Choosing moments to bound the energy of 2-phenylbutadiene in the Pariser–Parr–Pople model

The molecule is C₁₀H₁₀, with the SMILES C=CC(=C)c1ccccc1. Its 10 carbons, numbered in that order, have one π orbital each, and the 10 bonds are 1–2–3–4, 5–6–7–8–9–10, 3–5 and 5–10. The Hamiltonian is H = −Σ tᵢⱼhᵢⱼ + U Σ nᵢ↑nᵢ↓ + Σ Vᵢⱼ(nᵢ − 1)(nⱼ − 1), where hᵢⱼ = Σσ (c†ᵢσ cⱼσ + h.c.) hops along a bond. The hopping tᵢⱼ is 2.6 eV on 1–2 and 3–4, 2.2 eV on 2–3 and 3–5, and 2.4 eV on the other bonds, with U = 11.26 eV. The geometry is idealized as flat, with bonds of 1.4 Å, regular rings, radial bonds from the rings and 120° angles in the chains; 1–2–3–5 and 2–3–5–6 are trans. The last sum has each pair of atoms once. At r Å apart, Vᵢⱼ is Ohno's form U/√(1 + (Ur/14.4)²) rounded to 0.01 eV, which at the shortest distances gives 7.59 eV at 1.40 Å, 5.25 eV at 2.425 Å and 4.68 eV at 2.80 Å.

E₀ is the lowest energy of this finite lattice model with 10 π electrons. Which of 10 families of constraints raise a lower bound on it most?

Bounds are rounded outwards (lower ones down, upper ones up). Unless stated otherwise, gaps and percentages come from the printed numbers.

The Hückel levels are ±5.235, ±4.028, ±2.482, ±2.400 and ±1.488 eV, so 10 free electrons close a shell below a gap of 2.976 eV, at a total of −31.27 eV. With the interaction, the best determinant found gives E₀ ≤ −21.276 eV, and a Lanczos vector of spin 0 over 63,504 determinants gives E₀ ≤ −22.715 eV. Their difference, 1.439 eV, serves as the correlation energy.

A ground state makes the matrix ⟨A†B⟩ positive semidefinite for A, B in any list of operators, and has ⟨A†(Σnᵢ − 10)⟩ = 0, so the least ⟨H⟩ under these conditions is a lower bound. The first list has 1, cᵢσ, nᵢ, nᵢ↑nᵢ↓, cᵢ↑cᵢ↓, the spins Sᵢ and their adjoints. Averaging over spin rotations and particle–hole conjugation leaves 215 unknown moments, and the bound is −31.266 eV, which up to rounding is no better than dropping the interaction. No state has the optimal moments found. They make atom 3 empty, single and double with probabilities p₀ = 0.000, p₁ = 1.000 and p₂ = 0.000, for which Cauchy–Schwarz limits √(⟨h₂₃⟩² + ⟨h₃₄⟩² + ⟨h₃₅⟩²) to √(8p₁)(√p₀ + √p₂) = 0.00, yet they have √(0.731² + 1.729² + 0.681²) = 2.00.

At atom 3 the equations of motion are
  [c₃↑, H] = −2.2c₂↑ − 2.6c₄↑ − 2.2c₅↑ + 11.26n₃↓c₃↑ + φc₃↑,
  [n₃↓c₃↑, H] = 11.26n₃↓c₃↑ + φn₃↓c₃↑ − 2.2(n₃↓c₂↑ − S⁻₃c₂↓ + c†₂↓c₃↑c₃↓) − 2.6(n₃↓c₄↑ − S⁻₃c₄↓ + c†₄↓c₃↑c₃↓) − 2.2(n₃↓c₅↑ − S⁻₃c₅↓ + c†₅↓c₃↑c₃↓),
where φ = 7.59(n₂ − 1) + 7.59(n₄ − 1) + 7.59(n₅ − 1) + 5.25(n₁ − 1) + … is the potential of the other atoms.
They suggest some of these 10 candidates, each taken together with adjoints, spin-rotated images and i ↔ j:
- Hubbard operators: nᵢ↓cᵢ↑ on the 10 atoms
- singlet pairs: cᵢ↑cⱼ↓ − cᵢ↓cⱼ↑ on the 10 bonds
- triplet pairs: cᵢ↑cⱼ↑ on the 10 bonds
- spin-dressed electrons: Sᶻᵢcⱼ↑ + S⁻ᵢcⱼ↓ on the 10 bonds
- charge-dressed electrons: nᵢcⱼ↑ on the 10 bonds
- assisted hops: Σσ (nᵢ,−σ − ½)c†ᵢσ cⱼσ on the 10 bonds
- spin-dressed Hubbard operators: Sᶻᵢ(nⱼ↓ − ½)cⱼ↑ + S⁻ᵢ(nⱼ↑ − ½)cⱼ↓ on the 10 bonds
- distant spin dressings: Sᶻᵢcₖ↑ + S⁻ᵢcₖ↓ on the 12 pairs i, k two bonds apart
- distant pairs: cᵢσ cₖσ′ on the 12 pairs i, k two bonds apart
- two-site density matrices: ρ ⪰ 0 on the 10 bonds

Each round tries every candidate left. The table gives the share of the remaining gap that it closes, and the best is kept. A row ends when its family is kept. Nothing tried in round 6 reaches 2%, so we stop there. Figures for sets whose bounds aren't printed use unrounded values.

candidate | round 1 | round 2 | round 3 | round 4 | round 5 | round 6
Hubbard operators | 53%
singlet pairs | 30% | 0% | 0% | 0% | 0% | 0%
triplet pairs | 0% | 0% | 0% | 0% | 0% | 0%
spin-dressed electrons | 0% | 4% | 20%
charge-dressed electrons | 46% | 63%
assisted hops | 30% | 1% | 1% | 0.1% | 0.1% | 0.2%
spin-dressed Hubbard operators | 0% | 1% | 9% | 5% | 5%
distant spin dressings | 0% | 3% | 6% | 7%
distant pairs | 0% | 0% | 0% | 0.2% | 0% | 0%
two-site density matrices | 24% | 4% | 0% | 0% | 0% | 0.1%

round | added | moments | largest block | seconds for the kept set | E₀ ≥ | gap/correlation energy
1 | Hubbard operators | 280 | 20 | 0.1 | −26.696 | 277%
2 | charge-dressed electrons | 518 | 40 | 0.3 | −24.203 | 103%
3 | spin-dressed electrons | 888 | 60 | 1.0 | −23.899 | 82%
4 | distant spin dressings | 1532 | 84 | 3.5 | −23.814 | 76%
5 | spin-dressed Hubbard operators | 2182 | 104 | 7.9 | −23.755 | 72%

The spin-dressed electrons work together with the Hubbard operators: they raise the bound by under 0.001 eV in round 1, but by 0.143 eV in round 2. Once the Hubbard operators are in, the gain from assisted hops falls from 2.596 eV to 0.039 eV. Leaving one family out of the final set multiplies its gap by 2.4 (Hubbard operators), 3.6 (charge-dressed electrons), 1.20 (spin-dressed electrons), 1.09 (distant spin dressings) and 1.06 (spin-dressed Hubbard operators).

Here are some uncertified moments of the optima found, beside the trial state's. Spin correlations are left out where the energy needn't fix them yet.

moment | round 1 | round 2 | round 5 | trial state
⟨n₁↑n₁↓⟩ | 0.158 | 0.158 | 0.170 | 0.167
⟨n₂↑n₂↓⟩ | 0.202 | 0.183 | 0.188 | 0.182
⟨n₃↑n₃↓⟩ | 0.220 | 0.194 | 0.201 | 0.193
⟨n₄↑n₄↓⟩ | 0.151 | 0.145 | 0.166 | 0.166
⟨n₅↑n₅↓⟩ | 0.226 | 0.203 | 0.217 | 0.209
⟨h₁₂⟩ | 1.740 | 1.751 | 1.786 | 1.789
⟨h₂₃⟩ | 0.804 | 0.712 | 0.653 | 0.615
⟨h₃₄⟩ | 1.617 | 1.610 | 1.658 | 1.706
⟨h₃₅⟩ | 0.711 | 0.704 | 0.684 | 0.563
⟨h₅₆⟩ | 1.232 | 1.204 | 1.206 | 1.232
⟨S₁·S₂⟩ | – | – | −0.435 | −0.449
⟨S₂·S₃⟩ | – | – | −0.063 | −0.060
⟨S₃·S₄⟩ | – | – | −0.377 | −0.409
⟨S₃·S₅⟩ | – | – | −0.059 | −0.046

The mean occupations per one-electron orbital, each rounded on its own, are:

level | round 1 | round 2 | round 5 | trial state
−5.235 | 1.998 | 1.988 | 1.986 | 1.979
−4.028 | 1.994 | 1.978 | 1.974 | 1.964
−2.482 | 1.975 | 1.944 | 1.948 | 1.942
−2.400 | 1.980 | 1.941 | 1.947 | 1.942
−1.488 | 1.889 | 1.854 | 1.902 | 1.908
1.488 | 0.112 | 0.146 | 0.098 | 0.092
2.400 | 0.020 | 0.059 | 0.053 | 0.058
2.482 | 0.025 | 0.056 | 0.052 | 0.058
4.028 | 0.006 | 0.022 | 0.026 | 0.036
5.235 | 0.002 | 0.012 | 0.014 | 0.021

With the multipliers checked in interval arithmetic, the families kept give −23.755 ≤ E₀ ≤ −22.715 eV.